Weighted cluster bounds for the extended Hubbard model on the square lattice with diagonal bonds at n = 1

Spin-½ electrons move on an infinite two-dimensional lattice. The bond vectors, in the lattice basis, are of two types:
  α (sides): (1,0), (0,1), with t = 1, V = 1
  β (diagonals): (1,1), (1,−1), with t = 0.25, V = 0.25
Each site has eight bonds.

  H = Σ_bonds [−t T_ij + V q_i q_j] + Σ_sites (U/2) q_i²,

with T_ij = Σ_σ (c†_iσ c_jσ + h.c.) and q_i = n_i − 1. Here U = 4. There is n = 1 electron per site, and e is the ground-state energy per site. How well do clusters of 2 to 8 sites bound e from below?

Bounds are rounded outwards (lower ones down, upper ones up), and levels are rounded down unless marked “about”. Unless stated otherwise, gaps and percentages come from the printed numbers.

Single bonds. Sharing each site's terms equally among its bonds writes H as a sum of two-site operators h.
  α, 2 per cell: h = −T_12 + q_1 q_2 + 0.25(q_1² + q_2²). Its covalent and even ionic singlets form [[0, −2], [−2, −0.5]]. With N = 0 to 4 electrons the lowest levels are 1.5, −0.75, −0.25 − 0.25√65 ≥ −2.2656, −0.75 and 1.5.
  β, 2 per cell: h = −0.25 T_12 + 0.25 q_1 q_2 + 0.25(q_1² + q_2²). Its covalent and even ionic singlets form [[0, −0.5], [−0.5, 0.25]]. The levels are 0.75, 0, 0.125 − 0.125√17 ≥ −0.3904, 0 and 0.75.
The minima add, so e ≥ 2 × (−2.2656) + 2 × (−0.3904) = −5.3120.

Upper bounds come from trial states. Uncorrelated sites, filled at random so as to minimize just the on-site terms, have energy 0. A Hartree–Fock state in a doubled cell (local spins up to 0.31, hardly any net spin) gives e ≤ −0.9162. Separate strips holding 3/4 of the bonds, in matrix-product states of bond dimension 50, give e ≤ −0.8365. A gap is the distance from a lower bound to −0.9162, relative to the energy 0.9162 gained over the uncorrelated sites.

Anderson's clusters. Averaging a ground state over the lattice's symmetries keeps its energy and gives equivalent terms equal means. So if a cluster operator h has the same total coefficient, for each type of term, as one cell of H − μ Σ q_i, then e = ⟨h⟩, which is at least the lowest level λ of h over all sectors of particle number and Sᶻ. Each bound has its own best μ, and a cluster's means refer to a mixture of the lowest states of h with the right density. The table gives the lower bound on e when each total is shared equally, and when the shares are optimized. Sites are named by position, so 10 is the site at (1,0).
row | sites | shape | bonds | largest sector | equal weights | optimized | gap | seconds
(a) | 00 01 10 | triangle | 2α 1β | 9 | −2.6203 | −2.4597 | 168% | <0.1
(b) | 00 01 10 11 | complete graph | 4α 2β | 36 | −1.6435 | −1.6435 | 79% | <0.1
(c) | 00 01 02 10 11 | five triangles | 5α 3β | 100 | −1.8159 | −1.5185 | 66% | 0.3
(d) | 00 01 02 10 11 12 | eight triangles | 7α 4β | 400 | −1.6484 | −1.4725 | 61% | 0.2
(e) | 01 02 10 11 12 20 21 | ten triangles | 8α 6β | 1225 | −1.5482 | −1.3394 | 46% | 1
(f) | 00 01 02 10 11 12 21 | ten triangles | 8α 6β | 1225 | −1.6465 | −1.3799 | 51% | 2
(g) | 00 01 02 10 11 12 20 21 | 13 triangles | 10α 7β | 4900 | −1.4890 | −1.3105 | 43% | 12
With equal weights (c), (d) and (f) each lose to some smaller cluster. Optimized, (d) with 6 sites beats every equal-weight row.

Number the sites as listed, from 1. Row (a) has bonds α 12 13, β 23. Its optimized weights, at μ = 1.7, round to
  h = −2(T_12 + T_13)/2 − 0.5 T_23 + 1.96 q_1² + 0.04(q_2² + q_3²)/2 + 2(q_1 q_2 + q_1 q_3)/2 + 0.5 q_2 q_3 − 0.9 q_1 − 0.8(q_2 + q_3)/2.
With 0, 1, 2, … electrons the lowest levels are about 6.20, 0.69, −2.459, −2.460, −2.26, −0.91, 2.80. The proved minimum gives e ≥ −2.4597.

Row (c) has bonds α 12 14 23 25 45, β 15 24 35. Its optimized weights, at μ = 0.86, round to
  h = −0.57 T_12 − 0.42 T_14 − 0.09 T_23 − 0.51 T_25 − 0.41 T_45 − 0.24 T_15 − 0.25 T_24 − 0.01 T_35 + 0.19 q_1² + 1.23 q_2² + 0.05 q_3² + 0.24 q_4² + 0.29 q_5² + 0.33 q_1 q_2 + 0.02 q_1 q_4 + 0.74 q_2 q_3 + 0.74 q_2 q_5 + 0.17 q_4 q_5 − 0.26 q_1 q_5 + 0.5 q_2 q_4 + 0.26 q_3 q_5 − 0.22 q_1 − 0.22 q_2 + 0.01 q_3 − 0.21 q_4 − 0.22 q_5.
The levels are about 5.36, 1.33, −0.97, −1.47, −1.523, −1.519, −1.523, −1.523, −1.30, 0.13, 3.64. The proved minimum gives e ≥ −1.5235. A separate certificate, not shown, has less rounded coefficients, and its own minimum over all particle numbers gives −1.5185.

Row (d) has bonds α 12 14 23 25 36 45 56, β 15 24 26 35. Its optimized weights, at μ = 0.41, round to
  h = −(T_12 + T_23 + T_45 + T_56)/4 − 0.46(T_14 + T_36)/2 − 0.54 T_25 − 0.5(T_15 + T_24 + T_26 + T_35)/4 + 0.52(q_1² + q_3² + q_4² + q_6²)/4 + 1.48(q_2² + q_5²)/2 + 1.52(q_1 q_2 + q_2 q_3 + q_4 q_5 + q_5 q_6)/4 − 0.09(q_1 q_4 + q_3 q_6)/2 + 0.57 q_2 q_5 + 0.5(q_1 q_5 + q_2 q_4 + q_2 q_6 + q_3 q_5)/4 − 0.11(q_1 + q_3 + q_4 + q_6)/4 − 0.3(q_2 + q_5)/2.
The levels are about 4.91, 1.78, −0.51, −1.01, −1.27, −1.470, −1.473, −1.31, −1.13, −0.91, −0.46, 1.36, 4.09. The proved minimum gives e ≥ −1.4729. A separate certificate with less rounded coefficients gives −1.4725.

Row (e) has bonds α 12 14 25 34 36 45 47 67, β 13 15 24 37 46 57. In its certificate, at μ = 0.8, h is the sum over rows of the coefficient times the average of the operators.
operators | equal share | mean at equal shares (uncertified) | optimized coefficient, rounded
T_ij on α bonds, total −2:
  T_12, T_25, T_36, T_67 | 1/2 | 1.08 | −0.62
  T_14, T_34, T_45, T_47 | 1/2 | 0.79 | −1.38
T_ij on β bonds, total −0.5:
  T_13, T_57 | 1/3 | 0.78 | −0.03
  T_15, T_37 | 1/3 | 0.03 | −0.21
  T_24, T_46 | 1/3 | −0.01 | −0.26
q_i², total 2:
  q_1², q_3², q_5², q_7² | 4/7 | 0.35 | 0.55
  q_2², q_6² | 2/7 | 0.35 | 0.12
  q_4² | 1/7 | 0.39 | 1.33
q_i q_j on α bonds, total 2:
  q_1 q_2, q_2 q_5, q_3 q_6, q_6 q_7 | 1/2 | −0.15 | 0.18
  q_1 q_4, q_3 q_4, q_4 q_5, q_4 q_7 | 1/2 | −0.09 | 1.82
q_i q_j on β bonds, total 0.5:
  q_1 q_3, q_5 q_7 | 1/3 | −0.06 | 0.19
  q_1 q_5, q_3 q_7 | 1/3 | −0.03 | −0.21
  q_2 q_4, q_4 q_6 | 1/3 | −0.02 | 0.52
q_i, total −0.8:
  q_1, q_3, q_5, q_7 | 4/7 | 0.01 | −0.39
  q_2, q_6 | 2/7 | 0.01 | −0.19
  q_4 | 1/7 | −0.07 | −0.22
The levels are about 5.30, 1.25, −0.62, −0.94, −1.26, −1.318, −1.337, −1.341, −1.335, −1.339, −1.345, −1.303, −1.27, 0.10, 3.70. The proved minimum gives e ≥ −1.3454. A separate certificate with less rounded coefficients gives −1.3394. Equal weights let ⟨T_13⟩ exceed ⟨T_24⟩ by 0.79, and the optimum brings both to about 0.12.

Reweighting (e) gains 0.2088, or 33% of its gap at equal weights. By the unrounded bounds of separate runs, reweighting only T_ij gives 37% of that gain, only q_i q_j gives 12%, only q_i² gives 1% and only q_i gives 1%. Reweighting all but T_ij gives 40%, all but q_i q_j gives 76%, all but q_i² gives 46% and all but q_i gives 98%.

The gap 0.4232 of (e) splits among the terms of H by the difference of their uncertified means:
term | coefficient per site | mean in the bound | in the best trial state | part of the gap
T_ij on α bonds | −2 | 0.8739 | 0.7022 | 0.3434
T_ij on β bonds | −0.5 | 0.1166 | 0.0000 | 0.0583
q_i² | 2 | 0.3317 | 0.3074 | −0.0486
q_i q_j on α bonds | 2 | −0.0962 | −0.0616 | 0.0692
q_i q_j on β bonds | 0.5 | −0.0085 | −0.0067 | 0.0009

Result: −1.3105 ≤ e ≤ −0.9162, a gap of 43%. The lower bound comes from row (g), by a separate certificate that is not shown.